Ground state of 9 particles with the Coulomb repulsion 1/r on a sphere under gravity

9 identical classical particles lie on the sphere ρ² + z² = 1, each with the energy U = 5(1 + z) (ρ is the distance from the z axis). Each of the 36 pairs adds v = 1/r, with r the straight-line distance. Enclose the lowest energy E₀ over all configurations.

Bounds, including the cost of any other n, are rounded outwards (lower ones down, upper ones up). Gaps come from the printed bounds.

The tangent in r² at r = 1.5 gives v ≥ 1 − 0.14815r² (rounded outwards). All points lie in a ball of squared radius 1, so Σ_pairs r² ≤ 81, while U ≥ 0, and E₀ ≥ 23.9.

The best of 600 numerical descents (point group C3v), with its particles grouped by place on the meridian, and with distances and energies from the unrounded positions:
particles | ρ | z | azimuths φ (°) | nearest r | ΣU | Σv within
6 | 0.82 to 0.89 | −0.57 to −0.45 | 0 60 120 180 240 300 | 0.69 to 0.79 | 14.65619 | 12.71763
3 | 0.392 | −0.92 | 0 120 240 | 0.679 | 1.20043 | 4.41866
Pairs between rows add 19.20203. The total, verified and rounded up, gives E₀ ≤ 52.1950.

Let K(x, x′) = Σ_m K_m(s, s′) cos m(φ − φ′), s being the place on the meridian. If each K_m is a positive semidefinite form in a few functions of s, then Σ_ij K, with i = j included, is a sum of squares. Subtracting it and sharing the one-body terms among the pairs gives E₀ ≥ 36 min [v − 2K(x, x′) + W(x) + W(x′)] with W = [U − K(x, x)]/8. With functions adapted to the trial configuration above, a semidefinite program picks K at sampled positions, and the minimum is then bounded rigorously on small cells that cover all positions. Its dual, the relaxed optimum, is a pair distribution that no configuration need have. The table gives its (uncertified) particle count and mean z in zones cut midway between the rows above. Gaps are relative to 9a|v′(a)| = 13.1, with a = 0.686 the median nearest distance.
functions for m = 0, 1, … | relaxed optimum | lower bound | gap | seconds
4 1 | 8.98 at −0.69, 0.02 at −0.85 | 47.10 | 39% | 4.4
5 3 1 | 7.28 at −0.62, 1.72 at −0.93 | 50.39 | 14% | 5.2
6 4 3 2 1 | 6.05 at −0.53, 2.95 at −0.91 | 52.002 | 1.5% | 5.7
8 6 5 4 3 2 1 | 6.08 at −0.52, 2.92 at −0.92 | 52.1588 | 0.28% | 8.1
11 9 8 7 6 5 3 2 2 | 6.1 at −0.52, 2.9 at −0.92 | 52.1850 | 0.076% | 9.8

A harmonic costs nothing on a thin ring where its own sum vanishes. On the trial's largest row, the unrounded angles give Σ_ij cos m(φ − φ′) = 0, 0, 0, 0, 0, 36, 0, 0 for m = 1 to 8. Most of the best kernel's gap of 0.0100 is lost in passing from sampled positions to whole cells.

The number n of particles with z > cos(25π/32) ≈ −0.773 is 6 in the trial and 6.1 in the best kernel's relaxed optimum. Once n is fixed, pairs with two, one or no particles there can have separate minima. For n = 6 a new kernel gives 15 × 1.4480617 + 18 × 1.4503619 + 3 × 1.45343 ≥ 52.1877. One more kernel is made for n = 0 to 5 together and one for n = 7 to 9 together (25 s in all), and each n takes the best bound from any kernel, the earlier ones included:
n | E, at least
0 to 3 | 52.3801
4 | 52.3132
5 | 52.2431
6 | 52.1877
7 | 52.2326
8 | 52.3207
9 | 52.3587
Every ground state thus has n = 6, and any other n costs at least 0.037 more. In all, 52.1877 ≤ E₀ ≤ 52.1950, a gap of 0.056% against the tangent's 216%.